Weighted clusters for the spin-1/2 Heisenberg model on an eight-coordinated hexagonal net, J = (1, −0.4, 0.6)

Spins 1/2 sit on an infinite eight-coordinated hexagonal net. Its 3D cell has six sites (A1 to A6), and A6(0,1,0) is A6 shifted by (0,1,0) cells. Each cell's 24 bonds form three symmetry classes:
class 1, J₁ = 1: A1–A5, A1–A6(0,1,0), A2–A4(−1,−1,0), A2–A6, A3–A4, A3–A5(1,0,1) (making chains)
class 2, J₂ = −0.4: A1–A4, A1–A4(0,0,−1), A2–A5, A2–A5(0,0,1), A3–A6, A3–A6(0,0,1) (making chains)
class 3, J₃ = 0.6: A1–A2, A1–A2(1,1,0), A1–A3(0,0,−1), A1–A3(0,1,−1), A2–A3, A2–A3(−1,0,0), A4–A5(0,0,1), A4–A5(1,1,1), A4–A6, A4–A6(0,1,0), A5–A6, A5–A6(−1,0,0) (making separate nets)
H = Σ J Sᵢ·Sⱼ counts each bond once, with ħ = 1. Bound the ground-state energy per site, e.

Bounds are rounded outwards (lower ones down, upper ones up). Unless stated otherwise, gaps and percentages come from the printed numbers.

Let c₁, c₂, c₃ be the means of ⟨S·S⟩ over each class. Then e = c₁ − 0.4 c₂ + 1.2 c₃. Adding angular momenta shows −c₂ ≥ −1/4 on a bond, 2c₁ + 2c₃ ≥ −3/2 on a four-arm star (A1, A2, A5, A3(0,0,−1), A6(0,1,0)) and 2c₁ + 4c₃ ≥ −2 on a six-arm star (A1, A2, A5, A3(0,0,−1), A6(0,1,0), A2(1,1,0), A3(0,1,−1)). Multiplying by 0.4, 0.4 and 0.1 and summing gives e ≥ −0.9000.

Any state bounds e from above. These repeat a unit along the given cell vectors, perhaps with commuting or disjoint gates on top, so that interval arithmetic can evaluate them on the infinite lattice.
optimized unit | repeated by | e ≤
18 unentangled spins | (2,1,0) (1,2,0) (0,0,1) | −0.4622
18 spins with 72 commuting gates exp(−iθSᶻSᶻ), one a bond, in local axes | (2,1,0) (1,2,0) (0,0,1) | −0.5727
one 16-site and one 2-site cluster | (2,1,0) (1,2,0) (0,0,1) | −0.5409
one 16-site and one 2-site cluster joined by four 4-site and one 2-site gate | (2,1,0) (1,2,0) (0,0,1) | −0.5700

For Anderson's cluster bound, spread one cell's total couplings, 6 for c₁, −2.4 for c₂ and 7.2 for c₃, over the matching terms in a cluster, to make an operator W. Averaged over its symmetry copies, ⟨W⟩ = 6e in the ground state, so e ≥ λ/6 for its lowest eigenvalue λ. The weights can be tuned, and other terms added with weights that cancel over equivalent places, since neither changes that average. These are five of 46 clusters tried with tuned weights, each the best trade-off of bound and simplicity in its size range, except IV, picked as a weaker contrast:
I, a triangle with two of its 16 neighbours: A1, A2, A5, A6, A4
II, a square with four of its 16 neighbours: A1, A2, A6, A4, A3, A5, A6(0,1,0), A2(1,1,0)
III, A1 with its eight neighbours and two further sites: A1, A4, A4(0,0,−1), A5, A6(0,1,0), A3(0,0,−1), A2(1,1,0), A2, A3(0,1,−1), A6, A5(1,1,0)
IV, a square with eight of its 16 neighbours: A1, A2, A5(0,0,1), A4, A3, A6, A5, A1(0,0,1), A3(0,0,−1), A6(0,0,1), A2(0,0,1), A4(0,0,−1)
V, A1 with its eight neighbours and four further sites: A1, A4, A4(0,0,−1), A5, A6(0,1,0), A3(0,0,−1), A2(1,1,0), A2, A3(0,1,−1), A6, A5(1,1,0), A3, A2(1,1,−1)

The table has certified lower bounds on e, with the number of free weights in brackets. The gap is from a row's best bound to the best trial state's energy, relative to that energy's magnitude, 0.5727.
cluster | sites | bonds by class | equal weights | tuned weights | added pair terms | added four-site terms | gap | seconds
I | 5 | 2+2+3 | −1.0073 | −0.9198 (4) | −0.9198 (5) | none free | 61% | <0.1
II | 8 | 5+3+6 | −0.8512 | −0.7624 (5) | −0.7294 (6) | −0.7275 (9) | 27% | 0.2
III | 11 | 6+6+10 | −0.8428 | −0.7077 (8) | −0.6848 (14) | −0.6817 (68) | 19% | 9
IV | 12 | 6+9+10 | −0.9711 | −0.8544 (10) | −0.8498 (22) | not run | 48% | 1
V | 13 | 8+8+12 | −0.7706 | −0.6890 (11) | −0.6697 (22) | not run | 17% | 2
On V, tuned weights close 41% of the gap from −0.7706 and added pair terms 9.8%. The 11 sites of III beat the 12 of IV by 0.1681.

Number the sites of V from 1 to 13. Each row's terms share its weight evenly.
for | terms | equal weight | mean in a ground state of that W | tuned weight
c₁ | 1–4, 1–5 | 1.5 | −0.250 | 3.552
c₁ | 2–7, 3–6 | 1.5 | −0.399 | 1.099
c₁ | 2–12, 3–13 | 1.5 | −0.333 | 1.027
c₁ | 8–10, 9–11 | 1.5 | −0.484 | 0.322
c₂ | 1–2, 1–3 | −0.6 | 0.119 | −1.963
c₂ | 4–8, 5–9 | −0.6 | 0.207 | 1.111
c₂ | 6–10, 7–11 | −0.6 | −0.085 | −1.876
c₂ | 10–12, 11–13 | −0.6 | 0.228 | 0.328
c₃ | 1–6, 1–7 | 1.2 | −0.324 | 1.815
c₃ | 1–8, 1–9 | 1.2 | −0.127 | 2.412
c₃ | 2–5, 3–4 | 1.2 | −0.330 | 0.536
c₃ | 2–10, 3–11 | 1.2 | −0.216 | 1.083
c₃ | 4–10, 5–11 | 1.2 | −0.366 | 1.061
c₃ | 8–12, 9–13 | 1.2 | −0.423 | 0.293
Equal weights let c₃ be −0.423 on 8–12 but −0.127 on the equivalent 1–8. Tuning gives these two terms the weights 0.15 and 1.2, and both means become −0.185 in a mixture of the tuned W's lowest states. For total Sᶻ = 1/2, 3/2, 5/2, 7/2, 9/2, W's lowest levels are −4.1339, −4.1339, −4.1339, −4.0861, −2.7972, and no other sector goes below the least of them. With these rounded weights, interval Cholesky factorization proves W ≥ −4.1340, so e ≥ −0.6890.

That optimum still tells apart operators that the lattice makes equivalent. Added terms equalize the sets (a), (b) and (c) in turn, each the best of up to four tried, using six of the eleven further free weights.
set | added terms | mean just before its turn | weight
(a) | S·S on 1–10, 1–11 | 0.059 | −0.33
(a) | S·S on 2–8, 3–9 | 0.037 | −0.91
(a) | S·S on 4–6, 5–7 | 0.108 | 1.24
(b) | S·S on 1–12, 1–13 | −0.094 | 0.55
(b) | S·S on 2–4, 3–5 | −0.160 | −0.77
(b) | S·S on 2–11, 3–10 | −0.090 | −0.06
(b) | S·S on 6–8, 7–9 | −0.071 | 0.28
(c) | S·S on 2–9, 3–8 | 0.045 | −0.36
(c) | S·S on 4–12, 5–13 | 0.090 | 0.36
The 14 earlier weights are now 4.99, 0.47, 0.48, 0.06, −3.63, 1.4, −0.41, 0.24, 2.64, 3.7, 0.25, 0.37, 0.04, 0.2. With this rounding, W ≥ −4.0319, so e ≥ −0.6720, a gain of 0.017. With unrounded weights, the three steps bring 54%, 37% and 9% of the gain. The table's −0.6697 comes from a separate certificate, with all 22 free weights tuned to seven decimals.

The best lower bound is the table's entry for V with added pair terms, whose certificate isn't printed. So −0.6697 ≤ e ≤ −0.5727, which is 0.1105 to 0.2075 below the unentangled state's −0.4622. Diagonalizing 18 sites with periods (1,1,−1) (1,0,1) (0,1,1) gives an uncertified −0.5937.
uncertified mean | optimum of cluster V | best trial state | difference × coefficient in e
c₁ | −0.4068 | −0.3513 | 0.0555
c₂ | 0.1469 | 0.1418 | 0.0020
c₃ | −0.1701 | −0.1373 | 0.0394
The last column adds up to 0.0969, which differs from cluster V's gap of 0.0970 owing to rounding.

Retuning cluster V, without added terms, at other values of J₃ gives these bounds, beside its uncertified means:
J₃ | e ≥ | c₁ | c₂ | c₃
0 | −0.5236 | −0.48 | 0.10 | −0.09
0.2 | −0.5659 | −0.47 | 0.13 | −0.12
0.4 | −0.6216 | −0.44 | 0.14 | −0.15
0.8 | −0.7721 | −0.33 | 0.15 | −0.24
1 | −0.8836 | −0.22 | 0.13 | −0.31
1.4 | −1.1494 | −0.14 | 0.11 | −0.35
Used as a trial state at another J₃, the original ground state has energy e + (2c₃)(J₃ − 0.6), which can't be below that row's bound. Since e ≤ −0.5727, J₃ = 1.4 gives c₃ ≥ (−1.1494 + 0.5727)/1.6 ≥ −0.361 and J₃ = 0 gives c₃ ≤ (−0.5236 + 0.5727)/(−1.2) ≤ −0.040.